Weighted cluster bounds for the two-orbital Kanamori model on the cross-linked ladder at n = 17/6

Spin-½ electrons move on an infinite one-dimensional lattice with sites A and B in each cell. Each site i also has a second orbital, labelled i′. Each cell's bonds, with the far end's cell offset in brackets, are of three types:
  α (legs): A–A(1), B–B(1), with t = 1, t′ = 1
  β (rungs): A–B, with t = 2, t′ = 2
  γ (diagonals): A–B(1), B–A(1), with t = 0.25, t′ = 0.25
Each site has five bonds.

  H = Σ_bonds [−t T_ij − t′ T_i′j′] + Σ_sites [U d_i + U₂ d_i′ + U′ n_i n_i′ − J_H(2 S_i·S_i′ + (1/2) n_i n_i′ − P_ii′)],

with T_ij = Σ_σ (c†_iσ c_jσ + h.c.), n_i = n_i↑ + n_i↓, d_i = n_i↑ n_i↓, S_i the spin at i and P_ij = c†_i↑ c†_i↓ c_j↓ c_j↑ + h.c. Here U = 4, U₂ = 4, U′ = 3.2 and J_H = 0.4. There are n = 17/6 electrons per site, or 17/3 per cell, and e is the ground-state energy per site. How well do clusters of 2 to 4 sites bound e from below?

Bounds are rounded outwards (lower ones down, upper ones up), and levels are rounded down unless marked “about”. Unless stated otherwise, gaps and percentages come from the printed numbers.

Single bonds. Sharing each site's terms equally among its bonds writes H − μ Σ (n_i + n_i′), with μ = 11.2, as a sum of two-site operators h.
  α, 2 per cell: h = −(T_12 + T_1′2′) + 0.8(d_1 + d_1′ + d_2 + d_2′) + 0.6(n_1 n_1′ + n_2 n_2′) − 0.16(S_1·S_1′ + S_2·S_2′) + 0.08(P_11′ + P_22′) − 2.24(n_1 + n_1′ + n_2 + n_2′). With N = 0 to 8 electrons the lowest levels are 0, −3.24, −4.2 − 0.04√2549 ≥ −6.2196, −8.7936, −11.0916, −11.2736, −9.16 − 0.04√2549 ≥ −11.1796, −10.68 and −9.92.
  β, 1 per cell: h = −2(T_12 + T_1′2′) + 0.8(d_1 + d_1′ + d_2 + d_2′) + 0.6(n_1 n_1′ + n_2 n_2′) − 0.16(S_1·S_1′ + S_2·S_2′) + 0.08(P_11′ + P_22′) − 2.24(n_1 + n_1′ + n_2 + n_2′). The levels are 0, −4.24, −8.2098, −11.7598, −15.0345, −14.2398, −13.1698, −11.68 and −9.92.
  γ, 2 per cell: h = −0.25(T_12 + T_1′2′) + 0.8(d_1 + d_1′ + d_2 + d_2′) + 0.6(n_1 n_1′ + n_2 n_2′) − 0.16(S_1·S_1′ + S_2·S_2′) + 0.08(P_11′ + P_22′) − 2.24(n_1 + n_1′ + n_2 + n_2′). The levels are 0, −2.49, −4.2 − 0.02√821 ≥ −4.7731, −6.6651, −8.2953, −9.1451, −9.16 − 0.02√821 ≥ −9.7331, −9.93 and −9.92.
A cell has ⟨Σ (n_i + n_i′)⟩ = 17/3, so e ≥ [2 × (−11.2736) − 15.0345 + 2 × (−9.93) + 11.2 × 17/3]/2 ≥ 3.0124.

Upper bounds come from trial states. Uncorrelated sites, filled at random so as to minimize just the on-site terms, have energy 8.8. A Hartree–Fock state with no appreciable local spins and about equal densities on all sites gives e ≤ 6.7791. Matrix-product states of bond dimension 16, 40 and 100 give e ≤ 6.7126, 6.5500 and 6.4982. A gap is the distance from a lower bound to 6.4982, relative to the energy 8.8 − 6.4982 = 2.3018 gained over the uncorrelated sites.

Anderson's clusters. Averaging a ground state over the lattice's symmetries keeps its energy and gives equivalent terms equal means. All sites are equivalent. So if a cluster operator h has the same total coefficient, for each type of term, as one cell of H − μ Σ (n_i + n_i′), then 2e − (17/3)μ = ⟨h⟩, which is at least the lowest level λ of h over all sectors of particle number and Sᶻ. Each bound has its own best μ, and a cluster's means refer to a mixture of the lowest states of h with the right density. The table gives the lower bound on e when each total is shared equally, and when the shares are optimized. Sites are named by position, so B1 is site B of cell 1.
row | sites | shape | bonds | largest sector | equal weights | optimized | gap | seconds
(a) | A0 B0 A1 | triangle | 1α 1β 1γ | 400 | 5.3869 | 5.6366 | 37% | 0.5
(b) | A0 B0 A1 B1 | complete graph | 2α 2β 2γ | 4900 | 6.1087 | 6.1087 | 17% | 2

Number the sites as listed, from 1. Row (a) has bonds α 13, β 12, γ 23. In its certificate, at μ = 10.6, h is the sum over rows of the coefficient times the average of the operators.
operators | equal share | mean at equal shares (uncertified) | optimized coefficient, rounded
d_i, total 8:
  d_1 | 1/3 | 0.36 | 5.86
  d_2 | 1/3 | 0.53 | 1.07
  d_3 | 1/3 | 0.53 | 1.07
d_i′, total 8:
  d_1′ | 1/3 | 0.36 | 5.86
  d_2′ | 1/3 | 0.53 | 1.07
  d_3′ | 1/3 | 0.53 | 1.07
n_i n_i′, total 6:
  n_1 n_1′ | 1/3 | 1.46 | 4.46
  n_2 n_2′ | 1/3 | 2.18 | 0.77
  n_3 n_3′ | 1/3 | 2.18 | 0.77
S_i·S_i′, total −1.6:
  S_1·S_1′ | 1/3 | 0.01 | −1.14
  S_2·S_2′ | 1/3 | 0.01 | −0.23
  S_3·S_3′ | 1/3 | 0.01 | −0.23
P_ii′, total 0.8:
  P_11′ | 1/3 | −0.01 | 0.55
  P_22′ | 1/3 | −0.01 | 0.13
  P_33′ | 1/3 | −0.01 | 0.12
n_i, total −21.2:
  n_1 | 1/3 | 1.24 | −14.7
  n_2 | 1/3 | 1.50 | −3.25
  n_3 | 1/3 | 1.50 | −3.25
n_i′, total −21.2:
  n_1′ | 1/3 | 1.24 | −14.7
  n_2′ | 1/3 | 1.50 | −3.25
  n_3′ | 1/3 | 1.50 | −3.25
The terms that leave no choice add −2 T_13 − 2 T_1′3′ − 2 T_12 − 2 T_1′2′ − 0.5 T_23 − 0.5 T_2′3′.
With 0, 1, 2, … electrons the lowest levels are about 0.00, −15.39, −27.23, −35.08, −42.03, −44.34, −46.31, −47.71, −48.792, −48.795, −48.41, −47.16, −44.80. The proved minimum gives e ≥ [−48.7948 + 10.6 × 17/3]/2 ≥ 5.6359. A separate certificate, not shown, has less rounded coefficients, and its own minimum over all particle numbers gives 5.6366. Equal weights let ⟨n_3 n_3′⟩ exceed ⟨n_1 n_1′⟩ by 0.72, and the optimum brings both to about 1.92.

Reweighting (a) gains 0.2497, or 22% of its gap at equal weights. By the unrounded bounds of separate runs, reweighting only n_i with n_i′ gives 68% of that gain, only n_i n_i′ gives 58%, only d_i with d_i′ gives 44%, only S_i·S_i′ gives under 1% and only P_ii′ gives under 1%. Reweighting all but n_i with n_i′ gives 59%, all but n_i n_i′ gives 78%, all but d_i with d_i′ gives 73%, all but S_i·S_i′ gives 99% and all but P_ii′ gives over 99%.

The gap 0.8616 of (a) splits among the terms of H by the difference of their uncertified means:
term | coefficient per site | mean in the bound | in the best trial state | part of the gap
T_ij on α bonds | −1 | 1.10513 | 0.51522 | 0.5899
T_i′j′ on α bonds | −1 | 1.10543 | 0.51508 | 0.5904
T_ij on β bonds | −1 | 1.10515 | 1.08627 | 0.0189
T_i′j′ on β bonds | −1 | 1.10544 | 1.08664 | 0.0188
T_ij on γ bonds | −0.25 | −1.08606 | −0.50000 | −0.1465
T_i′j′ on γ bonds | −0.25 | −1.08637 | −0.50017 | −0.1466
d_i | 4 | 0.46948 | 0.46506 | −0.0177
d_i′ | 4 | 0.46936 | 0.46504 | −0.0173
n_i n_i′ | 3 | 1.92280 | 1.91378 | −0.0271
S_i·S_i′ | −0.8 | 0.00769 | 0.00913 | −0.0012
P_ii′ | 0.4 | −0.00716 | −0.00785 | −0.0003
These approximate parts add up to 0.8613.

Result: 6.1087 ≤ e ≤ 6.4982, a gap of 17%. The lower bound comes from row (b), by a separate certificate that is not shown. The best mean-field energy found, 6.7791, is too high by 0.2809 to 0.6704.